Quantum Max Cut on a graph with 7 vertices and 15 edges

On 7 qubits, hᵢⱼ = (1 − SWAPᵢⱼ)/2 projects on a singlet. Bound the top eigenvalue λ of Σ hᵢⱼ over the 15 edges 1–2, 1–3, 2–3, 2–4, 2–5, 3–4, 3–5, 3–6, 3–7, 4–5, 4–6, 4–7, 5–6, 5–7, 6–7.

Bounds are rounded outwards (lower ones down, upper ones up). Percentages come from the printed bounds, and the share of λ that the matching achieves is rounded down.

Any state's score bounds λ from below. A maximum cut, {1,2,6,7} | {3,4,5}, misses 1–2, 3–4, 3–5, 4–5, 6–7, and scores 10/2 as a product state. Singlets on the matching 2–5, 3–7, 4–6 leave 1/4 on the other edges, and score 3 + 12/4 = 6.

From above, a star of d edges has Σh ≤ (d+1)/2, so the positive parts of 2⟨h⟩ − 1 form a fractional matching. Its dual, yᵢ + yⱼ ≥ 1 with y = 1/2 on every vertex, gives λ ≤ (15 + 3.5)/2 = 9.25.

Squares of Hermitian operators are nonnegative, and expand by h² = h and {hᵢⱼ, hᵢₖ} = (hᵢⱼ + hᵢₖ − hⱼₖ)/2. Images are under the 4 symmetries generated by (6 7) and (4 5).
  (4 − 2(h₁₂ + h₂₄ + h₂₅) − h₂₃)² = 16 − 7(h₁₂ + h₂₄ + h₂₅) − 4h₂₃ − (h₁₃ + h₃₄ + h₃₅) − 2(h₁₄ + h₁₅ + h₄₅), weight 18
  (8 − 3(h₁₃ + h₃₄ + h₃₅) − 4(h₃₆ + h₃₇))² = 64 − 18(h₁₃ + h₃₄ + h₃₅) − 22(h₃₆ + h₃₇) − 4.5(h₁₄ + h₁₅ + h₄₅) − 6(h₁₆ + h₁₇ + h₄₆ + h₄₇ + h₅₆ + h₅₇) − 8h₆₇, weight 6
  (6 − 3(h₂₄ + h₄₅ + h₄₆ + h₄₇) − 2h₃₄)² = 36 − 10.5(h₂₄ + h₄₅ + h₄₆ + h₄₇) − 8h₃₄ − 3(h₂₃ + h₃₅ + h₃₆ + h₃₇) − 4.5(h₂₅ + h₂₆ + h₂₇ + h₅₆ + h₅₇ + h₆₇), weight 11, 2 images
  (6 − 3(h₃₆ + h₄₆ + h₅₆) − 4h₆₇)² = 36 − 12(h₃₆ + h₄₆ + h₅₆) − 14h₆₇ − 4.5(h₃₄ + h₃₅ + h₄₅) − 6(h₃₇ + h₄₇ + h₅₇), weight 5, 2 images
  (3 − 2(h₁₂ + h₁₃ + h₂₃))² = 9 − 6(h₁₂ + h₁₃ + h₂₃), weight 27
The weighted sum is ≥ 0, with constant 18×16 + 6×64 + 2×11×36 + 2×5×36 + 27×9 = 2067. Dropping non-edges, each coefficient of −h should reach 291:
  1–2: 18×7 + 27×6 = 288, short by 3
  1–3: 18×1 + 6×18 + 27×6 = 288, short by 3
  2–3: 18×4 + 2×11×3 + 27×6 = 300
  2–4, 2–5: 18×7 + 11×10.5 + 11×4.5 = 291
  3–4, 3–5: 18×1 + 6×18 + 11×8 + 11×3 + 2×5×4.5 = 292
  3–6, 3–7: 6×22 + 2×11×3 + 5×12 + 5×6 = 288, short by 3 each
  4–5: 18×2 + 6×4.5 + 2×11×10.5 + 2×5×4.5 = 339
  4–6, 4–7, 5–6, 5–7: 6×6 + 11×10.5 + 11×4.5 + 5×12 + 5×6 = 291
  6–7: 6×8 + 2×11×4.5 + 2×5×14 = 287, short by 4
Since h ≤ 1, λ ≤ (2067 + 16)/291 < 7.1581.

Diagonalization certifies 6.71683 ≤ λ ≤ 6.71684. Measured from the lower end, the stars are 38% off and these squares 6.6%. At level k of a hierarchy, a semidefinite program finds the best sum of squares of degree-k polynomials in Paulis or swaps:
  Pauli level 1 (12 moments): λ ≤ 8.1787, 22% off
  swap level 1 (53 moments): λ ≤ 6.8373, 1.8% off
  Pauli level 2 (53 moments): λ ≤ 6.7800, 0.94% off
  swap level 2 (89 moments, 0.4 s): λ ≤ 6.71684, <0.001% off

Uncertified ⟨h⟩ at swap level 1 (in brackets, the top eigenstate), for one edge of each symmetry class: 0.60 (0.38) on 1–2, 0.67 (0.69) on 1–3, 0.21 (0.34) on 2–3, 0.65 (0.69) on 2–4, 0.28 (0.22) on 3–4, 0.46 (0.52) on 3–6, 0.04 (0.00) on 4–5, 0.59 (0.61) on 4–6, 0.19 (0.00) on 6–7. The relaxation puts 7.763 on the 21 pairs within {1…7}, where a total spin ≥ 1/2 allows (7 − 1)(7 + 3)/8 = 7.5. That constraint alone gives 6.7313, closing 88% of the gap. Summed before rounding, the relaxation puts 4.073 on 3–4, 3–5, 3–6, 3–7, 4–5, 4–6, 4–7, 5–6, 5–7, 6–7, whose top eigenvalue is ≈ 4.000. That constraint alone gives 6.8264, closing 9% of the gap.

Total spin 7/2 scores 0. For each lower total spin S, the top eigenvalue, and its bound from swap level 1 with ⟨hS²⟩ = S(S+1)⟨h⟩ imposed:
  S = 5/2, irrep [6,1], dimension 7 − 1 = 6: 3.5; bound 3.501
  S = 3/2, irrep [5,2], dimension 21 − 7 = 14: x/2 ≈ 5.618, where x² − 18x + 76 = 0; bound 5.619
  S = 1/2, irrep [4,3], dimension 35 − 21 = 14: x/2 ≈ 6.717, where x³ − 32x² + 331x − 1096 = 0; bound 6.725
Only S = 1/2 has a bound reaching λ.

By the printed squares alone, the matching achieves 6/7.1581 ≥ 83.8% of λ.